A one-dimensional cluster A₂BC with contact forces

The real line holds two bosons A of mass 5, one particle B of mass 1 and one particle C of mass 2. H = Σpᵢ²/2mᵢ + Σgᵢⱼδ(xᵢ − xⱼ) over six pairs (ħ = 1), where g(AA) = 1, g(AB) = 0, g(AC) = −3 and g(BC) = −3. Is A₂BC stable, and where is the bottom E of its spectrum?

Decimal bounds, including those on the margin of stability, are rounded outwards (lower ones down, upper ones up). Percentages come from the printed bounds.

A pair of reduced mass μ has the cusp exp(−κ|x|), with κ = −μg: κ(AA) = −1 × 5/2 = −5/2, κ(AB) = 0 × 5/6 = 0, κ(AC) = 3 × 10/7 = 30/7 and κ(BC) = 3 × 2/3 = 2. So AC is bound at −½ × 30/7 × 3 = −45/7 and BC is bound at −½ × 2 × 3 = −3.

Hall–Post: the internal kinetic energy is the sum of the pairs' relative ones with weights (mᵢ + mⱼ)/13, and each weight divides that pair's energy. Dropping the AA repulsion leaves E ≥ −2 × (45/7)/(7/13) − 3/(3/13) = −1807/49 ≥ −36.8776.

Barta: E is at least the least Hψ/ψ of any positive ψ. The product ψ of the six cusps cancels every δ, and decays in each gap at the rate a = Σκ of the pairs spanning it. With vᵢ = −∂ᵢ ln ψ/mᵢ, the six orderings up to reflection have
ordering | a | v | Hψ/ψ = −Σ½mv² | probability
AABC | 25/14, 60/7, 74/7 | −5/14, −19/14, −2, 37/7 | −125/392 − 1805/392 − 2 − 1369/49 = −6833/196 | 0.0278
AACB | 25/14, 60/7, 2 | −5/14, −19/14, 23/7, 2 | −125/392 − 1805/392 − 529/49 − 2 = −3473/196 | 0.1471
ABAC | 25/14, 53/14, 74/7 | −5/14, −2, −19/14, 37/7 | −125/392 − 2 − 1805/392 − 1369/49 = −6833/196 | 0.0630
ABCA | 25/14, 53/14, 25/14 | −5/14, −2, 1, 5/14 | −125/392 − 2 − 1 − 125/392 = −713/196 | 0.3729
ACAB | 25/14, 53/14, 2 | −5/14, −1, 5/14, 2 | −125/392 − 1 − 125/392 − 2 = −713/196 | 0.3330
BAAC | 2, 53/14, 74/7 | −2, −5/14, −19/14, 37/7 | −2 − 125/392 − 1805/392 − 1369/49 = −6833/196 | 0.0562
The least value, in AABC, ABAC and BAAC, proves E ≥ −6833/196 ≥ −34.8623. The probabilities go as 1/Πa, and averaging with their unrounded values gives E ≤ −4903/476 ≤ −10.3004.

The v need not be a gradient. Squaring ∂ᵢ + mᵢvᵢ proves E ≥ −max Σ½mv² whenever the separation speeds of two neighbours, before and after their exchange, add up to at least −2g: −2 for AA, 0 for AB, 6 for AC and 6 for BC. The optimum rounds to this, with v reversed and negated in mirror images.
ordering | v | Σ½mv²
AABC | 0, −0.98, −2.15, 3.52 | 17.10265
AACB | −0.35, −1.35, 2.74, 3.07 | 17.08255
ABAC | −0.58, −1.74, −0.57, 3.74 | 17.15465
ABCA | −1.34, −2.84, 0.16, 1.85 | 17.10365
ACAB | −1.77, −0.51, 1.4, 2.9 | 17.19735
BAAC | −1.26, −0.1, −1.1, 3.64 | 17.0934
In BAAC, for instance, BA has 1.16 − 1.16 = 0 with ABAC, AA has 2 × (−1) = −2 and AC has 4.74 + 1.26 = 6 with BACA. Hence E ≥ −17.19735.

For an upper bound, let the rate in a gap depend freely on the two groups that it separates: a = 4.8 for A–ABC, 2.5 for B–A₂C, 8.8 for C–A₂B, 8.4 for A₂–BC and 6.4 for AB–AC.
ordering | probability | v | Σ½mv² | contacts Σga
AABC | 0.0650 | −0.96, −0.72, −0.4, 4.4 | 23.04 | 4.8 − 26.4 = −21.6
AACB | 0.2289 | −0.96, −0.72, 2.95, 2.5 | 15.43 | 4.8 − 25.2 − 7.5 = −27.9
ABAC | 0.0853 | −0.96, −1.6, −0.48, 4.4 | 23.52 | −26.4
ABCA | 0.1565 | −0.96, −1.6, 0.8, 0.96 | 6.528 | −19.2 − 14.4 = −33.6
ACAB | 0.3004 | −0.96, −0.8, 0.78, 2.5 | 7.590 | −14.4 − 19.2 = −33.6
BAAC | 0.1639 | −2.5, −0.78, −0.48, 4.4 | 24.58 | 6.4 − 26.4 = −20
The unrounded entries give E ≤ −14.3057, and sums of 3, 8 and 24 such functions, with identical particles told apart and then symmetrized, give −14.8059, −14.9766 and −15.0752 (1.3 s).

Against E ≤ −15.0752, relative gaps are 145% for Hall–Post, 131% for Barta and 14% for the unrounded v, whose bound is −17.1209 (20 ms). Dropping the AA repulsion lowers that to −18.876. Uncertified, the optimum's multipliers (and the trial state) give probability 0.207 (0.280) to ACAB, 0.239 (0.229) to AACB and 0.251 (0.190) to BAAC, the trial state's three likeliest orderings, while ⟨δ⟩ is 0.87 (2.12) for AA, 1.43 (1.66) for AB, 4.69 (4.28) for AC and 2.32 (2.20) for BC.

The same bound on the fragments gives thresholds of at least −13.6051 for B + A₂C, at least −9.9925 for A + ABC, −45/7 for AB + AC, −3 for A₂ + BC and 0 for C + A₂B. So A₂BC is stable, by at least 1.4701, or about 9.8% of |E|.